An electron in a layer with image forces, a magnetic field and a Robin wall: Temple and Lehmann bounds

In effective atomic units, H = −½ d²/dz² + 0.25/z + 0.00125z² acts in the 1D continuum region 0 < z < 10, with ψ = 0 at z = 0 and ∂ψ/∂z = −0.25ψ at z = 10. The 1/z term is the repulsion from an image charge. A magnetic field B = 0.05 lies in the plane of the walls, and the momentum along them centres its parabola at z = 0. Enclose E, the second level.

Bounds, including intermediate ones, are rounded outwards (lower ones down, upper ones up). Gaps and percentages come from the printed numbers.

If E < ρ ≤ E₃, the third level, then (H − E)(H − ρ) ≥ 0. That gives Temple's E ≥ ⟨H⟩ − variance/(ρ − ⟨H⟩) whenever ⟨H⟩ < ρ. Since 0.25/z + 0.00125z² ≥ 0.0807, and the third level without it is at least 0.3322, E₃ ≥ 0.4129. Rounding down, take ρ = 0.41.

Put z = 10x and write ψ = f(x). On 0 < x < 1,
  Hf = [−x f″ + (5 + 25x³)f]/(200x).
The measure is dx, and f needs f(0) = 0 and f′(1) = −(5/2)f(1). The first four basis functions are
  f₁ = 9x − 7x²,  Hf₁ = 59/200 − (7/40)x + (9/8)x³ − (7/8)x⁴
  f₂ = 11x² − 9x³,  Hf₂ = −11/100 + (109/200)x − (9/40)x² + (11/8)x⁴ − (9/8)x⁵
  f₃ = 13x³ − 11x⁴,  Hf₃ = −(39/100)x + (197/200)x² − (11/40)x³ + (13/8)x⁵ − (11/8)x⁶
  f₄ = 15x⁴ − 13x⁵,  Hf₄ = −(9/10)x² + (67/40)x³ − (13/40)x⁴ + (15/8)x⁶ − (13/8)x⁷
i, j | ⟨fᵢ, fⱼ⟩ | ⟨fᵢ, Hfⱼ⟩ | ⟨Hfᵢ, Hfⱼ⟩
1, 1 | 53/10 | 1669/2400 | 1011697/10080000
1, 2 | 73/20 | 16031/33600 | 35833/576000
2, 2 | 97/35 | 2081/5250 | 6927071/110880000
1, 3 | 41/15 | 46061/126000 | 34897/672000
2, 3 | 53/24 | 168701/504000 | 2113759/36960000
3, 3 | 463/252 | 152179/504000 | ≈0.0576701256
1, 4 | 121/56 | 19/64 | 5043551/110880000
2, 4 | 51/28 | 35529/123200 | 531943/10080000
3, 4 | 563/360 | 2159/7920 | 2122447/37440000
4, 4 | 15/11 | 283033/1108800 | 16919011/288288000

The 2×2 secular equation ε² − 0.399094ε + 0.0351468 ≈ 0 has roots 0.13120 and 0.26791 (rounded up), so E ≤ 0.26791. Lehmann's vector, which maximizes the Temple bound, is near
  f = f₁ − 2f₂ = 9x − 29x² + 18x³,
  Hf = 103/200 − (253/200)x + (9/20)x² + (9/8)x³ − (29/8)x⁴ + (9/4)x⁵,
with ⟨H⟩ = 31289/150000 ≈ 0.2086 and variance 0.013284. Subtracting 0.013284/0.2014 ≈ 0.0660 gives E ≥ 0.1426.
The 3×3 secular equation ε³ − 0.920161ε² + 0.239145ε − 0.0176589 ≈ 0 has roots 0.12852, 0.25701 and 0.53464 (rounded up), so E ≤ 0.25701. Lehmann's vector is near
  f = f₁ + 3f₂ − 6f₃ = 9x + 26x² − 105x³ + 66x⁴,
  Hf = −7/200 + (19/5)x − (1317/200)x² + (111/40)x³ + (13/4)x⁴ − (105/8)x⁵ + (33/4)x⁶,
with ⟨H⟩ = 32731/125700 ≈ 0.2604 and variance 0.004034. Subtracting 0.004034/0.1496 ≈ 0.0270 gives E ≥ 0.2334.
The 4×4 secular equation ε⁴ − 1.84031874ε³ + 1.05736840ε² − 0.225550031ε + 0.0151559848 ≈ 0 has roots 0.12851, 0.24975, 0.48172 and 0.98037 (rounded up), so E ≤ 0.24975. Lehmann's vector is near
  f = 2f₁ + 7f₂ − 22f₃ + 11f₄ = 18x + 63x² − 349x³ + 407x⁴ − 143x⁵,
  Hf = −9/50 + (2409/200)x − (6629/200)x² + (1069/40)x³ + (43/10)x⁴ − (349/8)x⁵ + (407/8)x⁶ − (143/8)x⁷,
with ⟨H⟩ ≈ 0.2508430 and variance 5.9737e-4. Subtracting 5.9737e-4/0.15916 ≈ 0.0037533 gives E ≥ 0.24708.

More polynomials close the gap, which is given relative to Δ = E₃ − E ≈ 0.208:
functions | Ritz upper | Temple with Ritz's vector | Lehmann lower | gap/Δ | seconds
2 | 0.27 | 0.10 | 0.14 | 0.63 | 0.003
3 | 0.258 | 0.220 | 0.233 | 0.12 | 0.004
4 | 0.2498 | 0.2425 | 0.2473 | 0.012 | 0.005
5 | 0.24959 | 0.24702 | 0.24861 | 0.0047 | 0.009
7 | 0.249451 | 0.249409 | 0.249433 | 8.7e-5 | 0.01
9 | 0.249449220 | 0.249448990 | 0.249449133 | 4.2e-7 | 0.02
12 | 0.2494492172313 | 0.2494492172260 | 0.2494492172289 | 1.2e-11 | 0.03

The lower bound that each floor gives, with four functions (the last is min Hψ/ψ for a polynomial with two nodes):
floor | ρ | Lehmann
potential's minimum | 0.4129 | 0.24741
local energy | 0.457 | 0.24803
At ρ = 0.41, raising the lower bound from 0.2473 to 0.2494492172289 closes 86% of the 4-function gap.

Local-energy bounds on the same level with ∂ψ/∂z = −σψ at z = 10:
σ | lower | upper
0 | 0.22496 | 0.22497
0.1 | 0.23599 | 0.23600
1 | 0.28174 | 0.28175
∞ (ψ = 0) | 0.31222 | 0.31223